A colour centre with 15 nuclei, in a field

An electron spin 1/2 has H = 200 Sᶻ + Σ A S·I (model values, MHz) with 1 × ²⁹Si (I = 1/2, A = 60), 3 × ¹³C (I = 1/2, A = 24), 2 × ¹³C (I = 1/2, A = 6), 6 × ¹³C (I = 1/2, A = 5) and 3 × ¹³C (I = 1/2, A = 1). Bound the lowest energy E at M = Sᶻ + Σ Iᶻ = −3, 0 and 2.

Bounds are rounded outwards (lower ones down, upper ones up), and the pieces' minima and the coefficients in Hψ/ψ are rounded down. Gains and percentages come from the printed bounds.

A star of bonds has no sign problem, so by Perron–Frobenius each group's total spin K is maximal in the lowest state, K = (1/2, 3/2, 1, 3, 3/2). Give each a piece A S·K + βSᶻ − μm, with m = Sᶻ + Kᶻ. These sum to H − μM if Σβ = 200 + 4μ, and then E ≥ μM + the sum of their minima. Their lower Breit–Rabi levels are −A/4 − μm − ½√(A²(K+½)² + 2Aβm + β²), or AK/2 ± β/2 − μm in the stretched states m = ±(K+½). With μ = 0, β = (117, 57, 13, 11, 2) gives E ≥ −80.744 − 51.522 − 10.556 − 14.500 − 1.983 = −159.305 at every M.

Barta's bound is E ≥ min Hψ/ψ for any ψ > 0, with the off-diagonal elements made negative. View a group as 2K qubits with n up, and take ψ = Π zⁿ. To the diagonal energy, flip-flops add −Σ|A|z(2K − n)/2 with the electron up, and −Σ|A|n/(2z) with it down.

M = −3. The basis state Sᶻ = −1/2, Kᶻ = (1/2, 3/2, 0, −3, −3/2) gives E ≤ −(200 + 60×1/2 + 24×3/2 − 5×3 − 1×3/2)/2 = −124.75. With μ = −4.6 the minima are:
  A = 60, β = 99.1, at m = 0: −15 − ½√(60² + 99.1²) ≥ −72.925
  A = 24, β = 44.5, at m = 1: −6 + 4.6 − ½√(48² + 2136 + 44.5²) ≥ −41.464
  A = 6, β = 12.6, at m = −1/2: −1.5 − 2.3 − ½√(9² − 75.6 + 12.6²) ≥ −10.207
  A = 5, β = 28.3, at m = −7/2 (stretched): 7.5 − 14.15 − 16.1 ≥ −22.750
  A = 1, β = −2.9, at m = −2 (stretched): 0.75 + 1.45 − 9.2 ≥ −7.000
So E ≥ −72.925 − 41.464 − 10.207 − 22.750 − 7.000 + 13.8 = −140.546. With z = (2.87, 2.87, 1.39, 0.939, 1), Hψ/ψ is at least:
  electron up, Σn = 4: −157.595 + 116.1n₁ + 46.44n₂ + 7.17n₃ + 4.847n₄ + n₅, least at (0, 0, 0, 1, 3): −149.748
  electron down, Σn = 5: −55.75 − 40.453n₁ − 16.182n₂ − 5.159n₃ − 5.163n₄ − n₅, least at (1, 3, 0, 1, 0): −149.912
So E ≥ −149.912 by Barta. Diagonalizing 115 states certifies [−130.7392, −130.7391], with ⟨Kᶻ⟩ ≈ (0.48, 1.48, −0.11, −2.88, −1.50).

M = 0. The basis state Sᶻ = −1/2, Kᶻ = (1/2, 3/2, 1, −1, −3/2) gives E ≤ −(200 + 60×1/2 + 24×3/2 + 6×1 − 5×1 − 1×3/2)/2 = −132.75. With μ = −2.5 the minima are:
  A = 60, β = 100.5, at m = 0: −15 − ½√(60² + 100.5²) ≥ −73.525
  A = 24, β = 45.6, at m = 1: −6 + 2.5 − ½√(48² + 2188.8 + 45.6²) ≥ −44.035
  A = 6, β = 13, at m = −1/2: −1.5 − 1.25 − ½√(9² − 78 + 13²) ≥ −9.308
  A = 5, β = 31.5, at m = −1/2: −1.25 − 1.25 − ½√(17.5² − 157.5 + 31.5²) ≥ −19.390
  A = 1, β = −0.6, at m = −2 (stretched): 0.75 + 0.3 − 5 ≥ −3.950
So E ≥ −73.525 − 44.035 − 9.308 − 19.390 − 3.950 = −150.208. With z = (2.9, 2.9, 2.9, 2.9, 1), Hψ/ψ is at least:
  electron up, Σn = 7: −198.05 + 117n₁ + 46.8n₂ + 11.7n₃ + 9.75n₄ + n₅, least at (0, 0, 0, 4, 3): −156.05
  electron down, Σn = 8: −55.75 − 40.345n₁ − 16.138n₂ − 4.035n₃ − 3.363n₄ − n₅, least at (1, 3, 2, 2, 0): −159.305
So E ≥ −159.305 by Barta. Diagonalizing 180 states certifies [−138.6358, −138.6357], with ⟨Kᶻ⟩ ≈ (0.48, 1.48, 0.84, −0.83, −1.50).

M = 2. The basis state Sᶻ = −1/2, Kᶻ = (1/2, 3/2, 1, 1, −3/2) gives E ≤ −(200 + 60×1/2 + 24×3/2 + 6×1 + 5×1 − 1×3/2)/2 = −137.75. With μ = −2 the minima are:
  A = 60, β = 104, at m = 0: −15 − ½√(60² + 104²) ≥ −75.034
  A = 24, β = 48, at m = 1: −6 + 2 − ½√(48² + 2304 + 48²) ≥ −45.570
  A = 6, β = 12, at m = 1/2: −1.5 + 1 − ½√(9² + 72 + 12²) ≥ −9.117
  A = 5, β = 28, at m = 1/2: −1.25 + 1 − ½√(17.5² + 140 + 28²) ≥ −17.788
  A = 1, β = 0, at m = −2 (stretched): 0.75 + 0 − 4 ≥ −3.250
So E ≥ −75.034 − 45.570 − 9.117 − 17.788 − 3.250 − 4 = −154.759. With z = (3.1, 3.1, 4.7, 5.9, 1), Hψ/ψ is at least:
  electron up, Σn = 9: −267.05 + 123n₁ + 49.2n₂ + 17.1n₃ + 17.25n₄ + n₅, least at (0, 0, 2, 4, 3): −160.85
  electron down, Σn = 10: −55.75 − 39.678n₁ − 15.871n₂ − 3.639n₃ − 2.924n₄ − n₅, least at (1, 3, 2, 4, 0): −162.015
So E ≥ −162.015 by Barta. Diagonalizing 149 states certifies [−143.4055, −143.4054], with ⟨Kᶻ⟩ ≈ (0.48, 1.49, 0.92, 1.09, −1.50).

Each bound's distance from the upper end of E's enclosure, relative to that end's gain below the basis state. The last two bounds optimize a log ψ that is quadratic in the n's:
M | gain | pieces | Barta | quadratic, lower | quadratic, upper
−3 | 5.9891 | 164% | 320% | −131.55 (14%) | −130.7374 (0.028%)
0 | 5.8857 | 197% | 351% | −139.62 (17%) | −138.6295 (0.11%)
2 | 5.6554 | 201% | 329% | −144.17 (14%) | −143.4037 (0.030%)